Delsarte–Yudin and Cohn–Woo three-point bounds for 16 particles on the sphere S² with the inverse-cube repulsion 1/r³

N = 16 classical particles lie on the unit sphere in ℝ³, and r is the chord between two. The energy E sums 1/r³ over all 120 pairs, and E₀ is its minimum.

Bounds are rounded outwards (lower ones down, upper ones up). The percentages that pairs and triples leave or close come from the printed bounds, and shares of the slack are rounded so that they add up.

With t = x·y = 1 − r²/2, a pair has f(t) = 1/(2 − 2t)^(3/2). The zonal polynomials of S² are P₁ = t, P₂ = (3t² − 1)/2, P₃ = (5t³ − 3t)/2, P₄ = (35t⁴ − 30t² + 3)/8, P₅ = (63t⁵ − 70t³ + 15t)/8, P₆ = (231t⁶ − 315t⁴ + 105t² − 5)/16, … By the addition theorem, each structure factor S_k = 1 + (1/8) Σ_pairs P_k(t) is a sum of squares. For h = Σ c_k P_k,
E = 128 c₀ − 8 h(1) + Σ_pairs (f − h) + 8 Σ_(k≥1) c_k S_k,
so E₀ ≥ 128 c₀ − 8 h(1) if h ≤ f and c₁, c₂, … ≥ 0.

Where should h touch f? The uniform moments are ⟨t^j⟩ = 0, 1/3, 0, 1/5, 0, 1/7, … If S₁ to S_m vanished, a particle's 15 partners would have Σ t^j = 16⟨t^j⟩ − 1 = −1, 13/3, −1, 11/5, −1, 9/7, … up to j = m. Rule m, the Gauss or Radau quadrature for these sums, puts w partners at each root t of a polynomial. As f's derivatives are nonnegative, its Hermite interpolant there is an h ≤ f. Each has c_k ≥ 0, and proves E₀ ≥ 8 Σ w f. The last column is the rule's own 1 + Σ w P_(m+1)(t), which no real configuration can make negative. All entries are calculated from the unrounded t and w.
m | polynomial | t (w) | f(t) | lower bound | S_(m+1)
1 | 15t + 1 | −1/15 (15) | 0.3209 | 38.5 | −6.4
2 | (t + 1)(21t − 5) | −1 (3.69), 5/21 (11.31) | 0.1250, 0.5316 | 51.7 | −6.3
3 | 18t² + 3t − 5 | −0.617 (7.27), 0.450 (7.73) | 0.1720, 0.8674 | 63.66 | −3.6
4 | (t + 1)(25t² − 4t − 5) | −1 (1.56), −0.374 (7.29), 0.534 (6.15) | 0.1250, 0.2194, 1.113 | 69.09 | −2.7
5 | 35t³ + 15t² − 15t − 3 | −0.823 (3.53), −0.181 (6.21), 0.575 (5.26) | 0.1437, 0.2755, 1.277 | 71.51 | 0
The rule for m = 6 is the same. Rule 5 has S₇ = 5.6, S₈ = 1.3, S₉ = −1.5, S₁₀ = 0.96, S₁₁ = 0.23. Imposing S_k ≥ 0 up to k = 20 gives 71.825.

For an explicit h of degree 5, round the nodes to −0.8, −0.8, −0.2, −0.2, 0.6, 0.6 (doubled where h is tangent). Calculated unrounded and shown to 4 decimals, f's divided differences are
order 0: 0.1464, 0.1464, 0.269, 0.269, 1.3975, 1.3975
order 1: 0.122, 0.2043, 0.3362, 1.4107, 5.2408
order 2: 0.1371, 0.2199, 1.3432, 4.7876
order 3: 0.138, 0.8023, 4.3055
order 4: 0.4745, 2.5023
order 5: 1.4484
h = 0.1464 + 0.122(t + 0.8) + 0.1371(t + 0.8)² + 0.138(t + 0.8)²(t + 0.2) + 0.4745(t + 0.8)²(t + 0.2)² + 1.4484(t + 0.8)²(t + 0.2)²(t − 0.6)
= 0.3393 + 0.3847t + 0.3282t² + 1.2609t³ + 2.5023t⁴ + 1.4484t⁵
= 0.9492 + 1.7619 P₁ + 1.6487 P₂ + 1.1481 P₃ + 0.5719 P₄ + 0.1839 P₅.
Here f − h = (t + 0.8)²(t + 0.2)²(t − 0.6)² f⁽⁶⁾(ξ)/720 ≥ 0, h(1) = 6.2637 and E₀ ≥ 71.3.

Could real particles follow rule 5? Call its shells A, B, C. The polynomials ℓ_a = Σ ℓ_ak P_k that are 1 on shell a and 0 on the others are 0.2554 − 0.4394 P₁ + 0.743 P₂, 0.2885 − 0.5099 P₁ − 1.3734 P₂, 0.4561 + 0.9493 P₁ + 0.6304 P₂. Sums of their products would be uniform averages, so a pair in shell c, at t, would carry 16 Σ ℓ_ak ℓ_bk P_k(t)/n_k − ℓ_a(1)δ_bc − ℓ_b(1)δ_ac triangles with the other sides a and b, where n_k = 1, 3, 5 counts harmonics. The table uses the unrounded t and ℓ, and takes each triangle on one of its sides.
ab on c | Gram determinant | count
AA on A | −2.145 | −0.011
AB on A | −0.632 | 0.107
AC on A | 0.094 | 2.431
BB on A | 0.203 | 3.303
BC on A | 0.131 | 2.801
CC on A | −0.884 | 0.029
BB on B | 0.89 | 1.549
BC on B | 0.641 | 1.786
CC on B | 0.185 | 1.885
CC on C | 0.388 | 2.017
The count is negative for AA on A. The count is positive, although a negative determinant forbids the triangle, for AB on A and CC on A.

For three distinct particles x, y, z let u = x·y, v = x·z, p = y·z − uv and q = (1 − u²)(1 − v²). The zonal polynomials of the azimuths about x become Q₀ = 1, Q₁ = p, Q₂ = 2p² − q, Q₃ = 4p³ − 3pq, Q₄ = 8p⁴ − 8p²q + q², Q₅ = 16p⁵ − 20p³q + 5pq², … Averaged over triples, M_k[i, j] = 14⟨u^i v^j Q_k⟩ + ⟨u^(i+j) (1 − u²)^k⟩ is positive semidefinite, by the same addition theorem, and the Gram determinant requires q ≥ p². A semidefinite program adds this up to total degree D, and interval arithmetic verifies its bound.
D | moments | nearest shells t (w) with w > 0.06, uncertified | lower bound | seconds
10 | 66 | …, −0.67 (0.9), −0.38 (1.1), −0.19 (3.9), 0.04 (1.5), 0.58 (5) | no gain | 0.6
12 | 101 | …, −0.35 (1.9), −0.13 (4), 0.15 (0.5), 0.58 (5), 0.66 (0.1) | 71.858 | 1.0
14 | 146 | …, −0.2 (3), −0.05 (1.9), 0.39 (0.5), 0.58 (4.1), 0.64 (0.7) | 72.085 | 2.5
16 | 203 | …, −0.19 (2.8), −0.05 (2), 0.42 (0.9), 0.59 (4), 0.66 (0.4) | 72.228 | 11

The best of 1000 numerical descents has, numerically, the point group T, 2 kinds of site (12 + 4) and the Delaunay coordinations 5 (×12), 6 (×4). Its pairs lie at t = −0.866 (×6), −0.862 (×12), −0.790 (×6), −0.446 (×12), −1/3 (×6), −0.189 (×12), −0.143 (×12), −0.025 (×12), 0.488 (×12), 0.563 (×12), 0.614 (×12), 0.656 (×6), where f = 0.1387, 0.1392, 0.1476, 0.2032, 0.2296, 0.2727, 0.2894, 0.3408, 0.9648, 1.223, 1.475, 1.754 (at the unrounded t). Its verified energy gives 72.228 ≤ E₀ ≤ 72.521. Pairs alone leave 0.96% of the upper bound. Triples close 0% of that at D = 10, 4.7% at D = 12, 37.4% at D = 14 and 57.9% at D = 16, leaving 0.40%.

At D = 14 the gain over pairs (uncertified) falls to 94% without q ≥ p², 90% without M₀, under 1% without M₁, 31% without M₂, 18% without M₃, 64% without M₄ and 33% without M₅. These tests don't cover the other constraints. At D = 16, S₁ to S₉ are 0.00063, 0.0015, 0.0023, 0.0026, 0.0058, 0.68, 4.3, 1.1, 0.16 in the relaxed optimum and 0, 0, 0.020, 0.0050, 0, 0.69, 4.4, 0.91, 0.24 in the trial. On the trial, the certificate's slack comes from penalized triangles (42%), M₃ (15%), M₄ (15%), M₁ (15%), M₀ (6%) and smaller terms (7%). No pair's slack can exceed the gap, so interval bounds on it show that a ground state has every r ≥ 0.54.